Band bottom of a hexagonal array of quantum dots with space group P6₃/mmc

A particle in the infinite continuum has H = −∇²/(4π²) + V. The cell is spanned by two unit vectors 120° apart and a perpendicular one of length 1. With centres in fractional coordinates, V = −2 in balls of radius 0.24 centred at (1/3, 2/3, 1/4) and (2/3, 1/3, 3/4); and V = 0 elsewhere. Bound its least energy E₀.

Bounds are rounded outwards (lower ones down, upper ones up), and each term in a sum's upper bound is rounded up. Percentage widths come from the printed numbers.

The balls fill f = 2×(4π/3)×0.24³/(√3/2) ≈ 0.13373 of the cell. So ⟨V⟩ ≈ −0.26746, its variance is σ² ≈ 0.4634, and −2 ≤ E₀ ≤ −0.267. Wave vectors are listed in the reciprocal basis, so exp(2πi G·r) is periodic for integers G = (h, j, l), and |G|² = (4/3)[h² + hj + j² + 0.75l²]. The ground state is periodic, and every wave but the constant has kinetic energy t = |G|² ≥ 1. Temple's bound fails, since 1 − 2 doesn't exceed ⟨V⟩. Capping all those t at 1 lowers H to 1 + V minus the projector on the constant. So E is a lower bound if 1 + V − E is positive, with harmonic mean at least 1. At E = −1.22 that mean is 1/(0.13373/0.22 + 0.86627/2.22) ≈ 1.0019.

The Fourier coefficients are V(G) = V f F S, where F = 3(sin x − x cos x)/x³ at x = 2π|G| × radius, and S is the mean of exp(−2πi G·r) over the centres. Let w sum |V(G)|² over a set of equivalent G, so that by Parseval the w total σ². Among the first shells, it vanishes for (0, 0, 1) and (1, 1, 1). Off the constant, H ≥ t − 2, so by the Schur complement any E below −1 with Σ w/(t − 2 − E) ≤ ⟨V⟩ − E is a lower bound. Try E = −1.001, with F and w calculated from unrounded values:

G | count | t | x | F | S | w | w/(t − 0.999) ≤
(1, 0, 0) | 6 | 4/3 | 1.74 | 0.728 | −0.5 | 0.05684 | 0.1701
(1, 0, 1) | 12 | 7/3 | 2.30 | 0.561 | −0.866 | 0.2024 | 0.1517
(1, 1, 0) | 6 | 4 | 3.02 | 0.341 | 1 | 0.04989 | 0.0167
(0, 0, 2) | 2 | 4 | 3.02 | 0.341 | −1 | 0.0166 | 0.0056
(2, 0, 0) | 6 | 16/3 | 3.48 | 0.209 | −0.5 | 0.00470 | 0.0011
(1, 0, 2) | 12 | 16/3 | 3.48 | 0.209 | 0.5 | 0.00941 | 0.0022

The remaining 0.1236, or 27% of σ², has t ≥ 19/3 and adds at most 0.0232. The total, 0.3706, is under ⟨V⟩ − E ≥ 0.7335, so E₀ ≥ −1.001, which beats −1.22.

In real space, cut out a ball of radius 0.381 around each dot, with a free (Neumann) wall, which can only lower the energy. These don't overlap, and H ≥ 0 between them. At E = −0.707 the radial solution sin(qr)/r has q ≈ 7.145, no node, and u′/u ≈ −5.20 at r = 0.24. The outer solution, with decay rate 5.283 and no slope at the wall, has the lower value −5.21 there. Joined, they make a positive u with Hu ≥ Eu, so E₀ ≥ −0.707, which is better than −1.001.

Now keep all waves below t = Λ, and write [g] for a function's matrix in them. Schur's bound subtracts ([V²] − [V]²)/(Λ − 2 − E) from [V]. Capping the kinetic energy at Λ replaces [V] by [1/(Λ + V − E)]⁻¹ − Λ + E, since a positive g is at least [1/g]⁻¹. Either way, E is a lower bound if t plus that matrix has no eigenvalue below E.

waves | Λ | Ritz (upper) | Schur | capped | width/(⟨V⟩ − E₀) | time
1 | 1 | −0.26 | −1.41 | −1.22 | 378% | 6 ms
21 | 4 | −0.44 | −0.65 | −0.59 | 59% | 6 ms
59 | 19/3 | −0.504 | −0.563 | −0.551 | 19% | 13 ms
145 | 12 | −0.516 | −0.535 | −0.534 | 7.1% | 41 ms
405 | 25 | −0.5207 | −0.5258 | −0.5256 | 1.9% | 0.4 s
1057 | 44 | −0.5215 | −0.5237 | −0.5237 | 0.87% | 3.5 s

So −0.5237 ≤ E₀ ≤ −0.5215. The table's percentages take ⟨V⟩ − E₀ as 0.25404. From 145 waves on, the width falls about as Λ^−1.6. The Ritz state has kinetic energy 0.36, and 44% of its weight in the balls, which fill 13%.

Second-order perturbation theory has Σw/t ≈ 0.0426 + 0.0867 + 0.0125 + 0.0042 + 0.0009 + 0.0018, plus at most 0.0196. Its energy, in [−0.436, −0.416], is provably too high.

At other strengths:

V scaled by | ⟨V⟩ | capped, one wave | E₀ from 405 waves
−1 | 0.267 | 0.091 | [0.1661, 0.1678]
0.25 | −0.067 | −0.110 | [−0.0780, −0.0777]
1 | −0.267 | −1.220 | [−0.5256, −0.5207]
4 | −1.070 | −7.150 | [−5.271, −5.214]